Certified correlations of the spin-(½, 3/2) Heisenberg chain with a field along z

Each cell n ∈ ℤ has spins aₙ and bₙ of lengths ½ and 3/2 (ħ = 1), and

H = Σₙ [aₙ·bₙ + bₙ·aₙ₊₁ − aᶻₙ − bᶻₙ].

Bound the mean of O = aᶻₙ, averaged over n, in every ground state, and then other correlations.

Bounds, including those on probabilities, are rounded outwards (lower ones down, upper ones up). Widths and probabilities come from the printed bounds.

The spectrum of O runs from −0.5 to 0.5. A matrix-product state of bond dimension χ = 32 has energy at most U = −2.9672 per cell. A ground state of H is a trial state for H + tΣₙO, so if that operator's energy is at least L(t), then t⟨O⟩ ≥ L(t) − U.

For t = 0.25, that operator is the sum of the translates of

K = 0.68 a₂·b₂ + 0.32 a₃·b₃ + 0.32 b₁·a₂ + 0.68 b₂·a₃ − 0.375 aᶻ₂ − 0.375 aᶻ₃ + 0.06 bᶻ₁ − 1.12 bᶻ₂ + 0.06 bᶻ₃.

The lowest sectors of K begin at −3.038 for total Sᶻ = 3/2, −3.056 for 5/2 and −3.0635 for 7/2. So ⟨O⟩ ≥ (−3.064 + 2.9672)/0.25 ≥ −0.388.

For t = −0.25, take

K = 0.7 a₂·b₂ + 0.3 a₃·b₃ + 0.3 b₁·a₂ + 0.7 b₂·a₃ − 0.625 aᶻ₂ − 0.625 aᶻ₃ + 0.04 bᶻ₁ − 1.08 bᶻ₂ + 0.04 bᶻ₃.

The lowest sectors of K begin at −2.879 for total Sᶻ = 3/2, −2.8884 for 5/2 and −2.887 for 7/2. So ⟨O⟩ ≤ (−2.889 + 2.9672)/(−0.25) ≤ −0.312.

Averaged over translations, any state's density matrix on the consecutive sites a₁, b₁, a₂, b₂, a₃, b₃ (written a₁…b₃) has equal marginals on its first and last four spins. Minimizing the energy over all such matrices, at round values of t picked with hindsight from the optimization below, gives:

t | L(t) | ⟨O⟩
−0.5 | −2.810 | ≤ −0.314
−0.2 | −2.9033 | ≤ −0.319
−0.1 | −2.9369 | ≤ −0.303
0.2 | −3.0438 | ≥ −0.383
0.5 | −3.158 | ≥ −0.382
1 | −3.360 | ≥ −0.393

With t optimized for each side (in places only coarsely), and shown rounded, the interval closes as follows. Each row rests on separate certificates, which are not printed. Widths are fractions of the operator's spectral range.

best cluster tried of each length, by L(0) | L(0) | best t found (lower, upper) | ⟨O⟩ | width | time
b₁a₂b₂ | −3.082 | 2.44, −1.235 | −0.438 to −0.149 | 29% | 0.07 s
a₁…b₂ | −3.00001 | 1.03, −0.657 | −0.408 to −0.241 | 17% | 0.1 s
b₁…b₃ | −2.9716 | 0.33, −0.27 | −0.380 to −0.321 | 5.9% | 0.5 s
a₁…b₃ | −2.9716 | 0.34, −0.27 | −0.380 to −0.321 | 5.9% | 4 s

Without any U, a₁…b₃ allows −0.5 to 0.5; with U = −2.49999 (χ = 1), −0.5 to 0.066; with U = −2.9643 (χ = 2), −0.387 to −0.312.

The same method bounds other means. The last two columns, from the density matrix that gives L(0) and from the trial state, are uncertified.

operator | spectral range | proved on a₁…b₃ | width | at L(0) | trial state
aₙ·bₙ | 2 | −1.035 to −0.932 | 5.2% | −0.986 | −0.984
aᶻₙ | 1 | −0.380 to −0.321 | 5.9% | −0.352 | −0.357
bᶻₙ | 3 | 1.321 to 1.380 | 2.0% | 1.352 | 1.357
(bᶻₙ)² | 2 | 1.919 to 2.023 | 5.2% | 1.973 | 1.984
aᶻₙbᶻₙ | 1.5 | −0.583 to −0.504 | 5.3% | −0.545 | −0.552
aˣₙbˣₙ + aʸₙbʸₙ | 2 | −0.494 to −0.385 | 5.5% | −0.441 | −0.432
aᶻₙaᶻₙ₊₁ | 0.5 | 0.112 to 0.152 | 8.0% | 0.132 | 0.134
aˣₙaˣₙ₊₁ + aʸₙaʸₙ₊₁ | 1 | 0.054 to 0.094 | 4.0% | 0.074 | 0.063
bᶻₙbᶻₙ₊₁ | 4.5 | 1.744 to 1.902 | 3.5% | 1.826 | 1.840

These averages over n have consequences. The spins aₙ and bₙ are entangled for at least some n, as −0.932 < −0.75, the limit for separable states. The spin bₙ has z component ±3/2 with mean probability 83.4 to 88.7%.